A ladder of bounds on the lowest ¹Σ⁺, ³Σ⁺ and ³Π levels of BHeH⁶⁺ (line with spacings R and 3R/2, R = 1 bohr)

Two electrons move in the continuum around fixed nuclei: He, H and B lie on a line in that order, with spacings R and 3R/2, where R = 1. In atomic units Ĥ = h₁ + h₂ + 1/r₁₂, with h = −∇²/2 − 2/r_He − 1/r_H − 5/r_B. Energies omit the nuclear repulsion, 2/1 + 5/1.5 + 10/2.5 ≈ 9.333. The point group is C∞v, of whose rotations about the z axis only multiples of 45° are used to sort the states. In each of the sectors ¹Σ⁺ (totally symmetric), ³Σ⁺ and ³Π (transforming like x), the levels are E₀ ≤ E₁ ≤ …, with each multiplet counted once. Enclose E₀.

Bounds are rounded outwards (lower ones and ρ down, upper ones up). Percentage gaps come from the printed numbers.

The simplest bound unites the centres. With the hydrogen-like g_A = −∇²/2 − 8/r_A, h = (1/4)g_He + (1/8)g_H + (5/8)g_B, so dropping the repulsion and filling each g's shells gives at least −64 for singlets (1s²) and −40 for triplets (1s 2s). The states of h below −2.07 are counted by the eigenvalues above 1 of its Birman–Schwinger kernel. Expanding that in 1518 Sturmians, with a bound on the rest, shows that eigenvalue number 19 is at most 0.95, so there are only 18: 8×σ + 4×π + δ. Gaussian orbitals |i⟩ approximate those, and 7×σ + 3×π + δ more allow for correlation. Bounds on their residuals prove h ≥ Σ eᵢ|i⟩⟨i| − 2.07(1 − P), where P projects on all 33. These are the main ones used below, with their radius about the centre of charge, their mean inverse distance from each kind of centre (which shows where they sit) and their e:

orbital | √⟨r²⟩ | ⟨1/r_He⟩ | ⟨1/r_H⟩ | ⟨1/r_B⟩ | e
1σ | 0.878 | 0.40 | 0.67 | 5.00 | −13.971
2σ | 1.18 | 1.13 | 1.46 | 0.81 | −5.601
3σ | 1.48 | 1.50 | 0.95 | 0.86 | −4.702
1π | 1.26 | 0.41 | 0.65 | 1.26 | −4.541
4σ | 1.7 | 0.33 | 0.48 | 1.30 | −4.244
2π | 1.7 | 0.67 | 0.78 | 0.61 | −3.123
5σ | 1.7 | 0.92 | 1.15 | 0.76 | −3.049
3π | 2.5 | 0.32 | 0.43 | 0.60 | −2.361
4π | 2.3 | 0.60 | 0.55 | 0.52 | −2.186

¹Σ⁺ has 15·16/2 (σ⊗σ) + 7·8/2 (π⊗π) + 2·3/2 (δ⊗δ) = 151 configurations. ³Σ⁺ has 15·14/2 (σ⊗σ) + 7·6/2 (π⊗π) + 2·1/2 (δ⊗δ) = 127 configurations. ³Π has 15·7 (σ⊗π) + 7·2 (π⊗δ) = 119 configurations. Without repulsion a configuration has its bare energy, the sum of its e. A state with an electron outside P is only known to lie above −13.971 − 2.07 = −16.041, a ceiling on every bound from these orbitals. Bazley's projection restores part of the repulsion: by Cauchy–Schwarz, 1/r₁₂ is at least the operator that is (Q r₁₂ Q)⁻¹ on a set Q of configurations and 0 elsewhere, so that replacement lowers every level.

Alone in Q, a configuration is lifted by 1/⟨r₁₂⟩, which is less than its true ⟨1/r₁₂⟩, while the others stay at their bare energies. The lowest few are:

sector | configuration | bare | ⟨r₁₂⟩ | bare + 1/⟨r₁₂⟩ | ⟨1/r₁₂⟩
¹Σ⁺ | (1σ)² | −13.971 − 13.971 = −27.942 | 0.4377 | −25.66 | 3.12
¹Σ⁺ | 1σ 2σ | −13.971 − 5.601 = −19.572 | 1.649 | −18.97 | 0.804
¹Σ⁺ | 1σ 3σ | −13.971 − 4.702 = −18.673 | 1.837 | −18.13 | 0.860
¹Σ⁺ | 1σ 4σ | −13.971 − 4.244 = −18.215 | 1.113 | −17.32 | 1.25
³Σ⁺ | 1σ 2σ | −13.971 − 5.601 = −19.572 | 1.665 | −18.97 | 0.734
³Σ⁺ | 1σ 3σ | −13.971 − 4.702 = −18.673 | 1.861 | −18.14 | 0.747
³Σ⁺ | 1σ 4σ | −13.971 − 4.244 = −18.215 | 1.147 | −17.34 | 1.04
³Σ⁺ | 1σ 5σ | −13.971 − 3.049 = −17.020 | 1.905 | −16.50 | 0.703
³Π | 1σ 1π | −13.971 − 4.541 = −18.512 | 1.070 | −17.58 | 1.13
³Π | 1σ 2π | −13.971 − 3.123 = −17.094 | 2.043 | −16.60 | 0.593
³Π | 1σ 3π | −13.971 − 2.361 = −16.332 | 2.166 | −15.87 | 0.580
³Π | 1σ 4π | −13.971 − 2.186 = −16.157 | 2.497 | −15.76 | 0.510

With Q made of all configurations of the lowest orbitals (32 s in all), each sector's first two levels are bounded as follows:

orbitals | size of Q in ¹Σ⁺ | E₀ ≥ | E₁ ≥ | size of Q in ³Σ⁺ | E₀ ≥ | E₁ ≥ | size of Q in ³Π | E₀ ≥ | E₁ ≥
1 | 1 | −25.658 | −19.572 | 0 | −19.572 | −18.673 | 0 | −18.512 | −17.094
2 | 3 | −25.649 | −18.961 | 1 | −18.972 | −18.673 | 0 | −18.512 | −17.094
3 | 6 | −25.630 | −18.935 | 3 | −18.947 | −18.215 | 0 | −18.512 | −17.094
5 | 7 | −25.625 | −18.934 | 3 | −18.947 | −18.215 | 3 | −17.576 | −17.094
8 | 13 | −25.584 | −18.932 | 7 | −18.945 | −18.015 | 8 | −17.559 | −16.579
12 | 25 | −25.568 | −18.927 | 16 | −18.940 | −17.968 | 14 | −17.558 | −16.579
18 | 47 | −25.555 | −18.925 | 34 | −18.939 | −17.963 | 36 | −17.534 | −16.564
25 | 84 | −25.485 | −18.919 | 66 | −18.934 | −17.942 | 65 | −17.496 | −16.550
33 | 151 | −25.188 | −18.908 | 127 | −18.927 | −17.919 | 119 | −17.466 | −16.532

For a normalized ψ of K symmetrized correlated Gaussians, λ = ⟨Ĥ⟩ is an upper bound and r = (Ĥ − λ)ψ is the residual. If λ < ρ ≤ E₁, then (Ĥ − E₀)(Ĥ − ρ) ≥ 0, which gives Temple's E₀ ≥ λ − ‖r‖²/(ρ − λ). Even with half its kinetic energy, h is certified to stay above −30. So with T the electrons' kinetic energy and any s > 0, Ĥ + c ≥ (T + s)/2 for c = 60 + s/2. Dividing the product by Ĥ + c discounts the residual's short wavelengths, and gives the weighted bound E₀ ≥ λ − μ(ρ + c)/(ρ − λ) for a certified μ ≥ 2⟨r|(T + s)⁻¹|r⟩. Both norms are rounded up far enough to cover the rounding of λ.

¹Σ⁺ has ρ = −18.908, s = 20 and c = 70:

K | λ | ‖r‖² | μ | Temple's bound | weighted bound | seconds
2 | −24.443 | 299 | 1.10 | −78.5 | −34.597 | 0.1
4 | −24.837 | 207 | 0.293 | −59.8 | −27.362 | 0.2
8 | −24.957 | 97.8 | 0.0333 | −41.2 | −25.239 | 0.4
16 | −24.9693 | 32.3 | 0.00262 | −30.30 | −24.9914 | 0.9
32 | −24.97051 | 14.1 | 0.000279 | −27.30 | −24.97287 | 2.1
64 | −24.970621 | 4.38 | 1.33×10⁻⁵ | −25.694 | −24.970734 | 4.8
128 | −24.9706260 | 2.92 | 1.67×10⁻⁶ | −25.453 | −24.9706401 | 12

In the last row ρ − λ = 6.0626260, so the weighted bound subtracts 1.67×10⁻⁶·51.092/6.0626260 ≤ 0.0000141.

³Σ⁺ has ρ = −17.919, s = 20 and c = 70:

K | λ | ‖r‖² | μ | Temple's bound | weighted bound | seconds
4 | −18.637 | 131 | 0.307 | −201.1 | −40.906 | 0.2
8 | −18.816 | 97.5 | 0.151 | −127.6 | −27.584 | 0.4
16 | −18.898 | 61.5 | 0.0449 | −81.8 | −21.287 | 0.9
32 | −18.9184 | 29.8 | 0.00747 | −48.8 | −19.3077 | 1.7
64 | −18.9215 | 8.37 | 0.000621 | −27.28 | −18.9538 | 4.6
128 | −18.92180 | 4.52 | 4.62×10⁻⁵ | −23.43 | −18.92420 | 13
256 | −18.921818 | 2.38 | 7.25×10⁻⁶ | −21.30 | −18.922195 | 42

In the last row ρ − λ = 1.002818, so the weighted bound subtracts 7.25×10⁻⁶·52.081/1.002818 ≤ 0.000377.

³Π has ρ = −16.532, s = 20 and c = 70 (its Gaussians also reach ³Φ, which Bazley's bound puts above −16.041):

K | λ | ‖r‖² | μ | Temple's bound | weighted bound | seconds
4 | −17.302 | 128 | 0.232 | −183.6 | −33.412 | 0.3
8 | −17.419 | 72.0 | 0.0425 | −98.6 | −19.981 | 0.6
16 | −17.448 | 36.0 | 0.00980 | −56.8 | −18.021 | 1.3
32 | −17.4535 | 14.9 | 0.00138 | −33.7 | −17.5336 | 2.8
64 | −17.4541 | 6.20 | 0.000216 | −24.18 | −17.4667 | 6.0
128 | −17.45422 | 4.22 | 4.62×10⁻⁵ | −22.04 | −17.45690 | 19
256 | −17.454239 | 3.12 | 1.47×10⁻⁵ | −20.84 | −17.455092 | 70

In the last row ρ − λ = 0.922239, so the weighted bound subtracts 1.47×10⁻⁵·53.468/0.922239 ≤ 0.000853.

Here are the lower bounds together. In brackets is each one's gap to the best upper bound, relative to the ionization energy (the ion's ground energy, from a separate trial function, less this level's upper bound: −13.969 + 24.970 = 11.001 for ¹Σ⁺, −13.969 + 18.921 = 4.952 for ³Σ⁺, −13.969 + 17.454 = 3.485 for ³Π).

method | ¹Σ⁺ | ³Σ⁺ | ³Π
united centres | −64 (355%) | −40 (426%) | −40 (647%)
bare | −27.942 (27%) | −19.572 (13%) | −18.512 (30%)
Bazley, one configuration | −25.658 (6.2%) | −18.972 (1.0%) | −17.578 (3.6%)
Bazley, 33 orbitals | −25.188 (2.0%) | −18.927 (0.10%) | −17.466 (0.34%)
Temple | −25.453 (4.4%) | −21.30 (48%) | −20.84 (97%)
weighted | −24.9706401 (0.00013%) | −18.922195 (0.0076%) | −17.455092 (0.024%)
E₀ ∈ | [−24.9706401, −24.9706260] | [−18.922195, −18.921818] | [−17.455092, −17.454239]

³Σ⁺ − ¹Σ⁺ is in [6.0484310, 6.0488221], and the first row whose bound on ³Σ⁺ proves that order is "bare". ³Π − ¹Σ⁺ is in [7.5155340, 7.5164011], and the first row whose bound on ³Π proves that order is "bare". Adding at least 9.333 for the centres puts ¹Σ⁺ above −15.638, at least 6.334 above separated ground-state B³⁺ + He²⁺ + H⁺ (at most −(5 − 5/16)² ≤ −21.972, by a screened 1s² trial function). Adding at least 9.333 for the centres puts ³Σ⁺ above −9.590, at least 4.910 above separated ground-state B⁴⁺ + He⁺ + H⁺ (−25/2 − 2 = −14.5). The lowest triplet is ³Σ⁺, as the same methods give ³Π ≥ −17.455092 and at least −16.041 in every other sector. The last trial functions have these means, which are not bounds (Σ runs over the electrons, and equivalent centres are averaged):

state | kinetic energy | r₁₂ | 1/r₁₂ | Σ1/r_He | Σ1/r_H | Σ1/r_B
¹Σ⁺ | 22.011 | 0.483 | 2.812 | 0.803 | 1.341 | 9.369
³Σ⁺ | 14.414 | 1.99 | 0.577 | 1.908 | 2.098 | 5.600
³Π | 14.684 | 1.26 | 0.972 | 0.833 | 1.333 | 6.022